Bound states of a waveguide dead end with one lead

A B →
C D ·

The lettered columns are 3 and 4 wide, and the rows, from the top, 4 and 3 high. The arrow continues its row or column to infinity. With hard walls, bound the eigenvalues λₙ of −∇² below the continuum.

Bounds are rounded outwards (lower ones down, upper ones up). Gaps and binding energies come from the printed numbers.

The lead is 4 wide, so the continuum's edge is π²/16 = 0.6168503. Cutting off the lead and separating these pieces, with Neumann conditions on all sides that aren't entirely wall, can only lower any level that lies below the edge:

piece | size | hard on | levels/π²
ABCD | 7×7 | left, bottom, top | (1/14)² + (1/7)² = 5/196; too high: (3/14)² + (1/7)² = 13/196

With one value below 1/16, at most one level lies there. Hard walls around ABCD (7×7, with 2/49) prove at least one.

Cut each lead off. A hard wall at the cut raises the levels. A Robin wall with the coefficient κ = √(t − ε), where t is that lead's threshold, can only lower any level that lies below the energy ε. With ε at the edge, finite elements (Lehmann–Goerisch from below, Ritz from above) bracket the count:

lead kept, in widths | Robin levels ≥ | hard levels ≤ | count | time
0 | 0.3390, 0.7379 | 0.4029, 1.008 | 1 | 0.2 s
1/2 | 0.3676, 0.6883 | 0.3753, 0.8283 | 1 | 0.2 s
3/2 | 0.3712, 0.6448 | 0.3715, 0.7132 | 1 | 0.2 s

Putting ε at the level gives the lower bound below, and trial tails that decay at the rate κ give the upper one. Binding is the edge minus the upper bound.

n | κ | lower | upper | binding/edge | gap/binding
1 | 0.4954 | 0.371355 | 0.371357 | 39.8% | 0.00081%

So exactly one level lies below the edge. The maps give the trial probabilities in percent (uncertified).

n = 1, with 3% in the lead:
18 48
10 21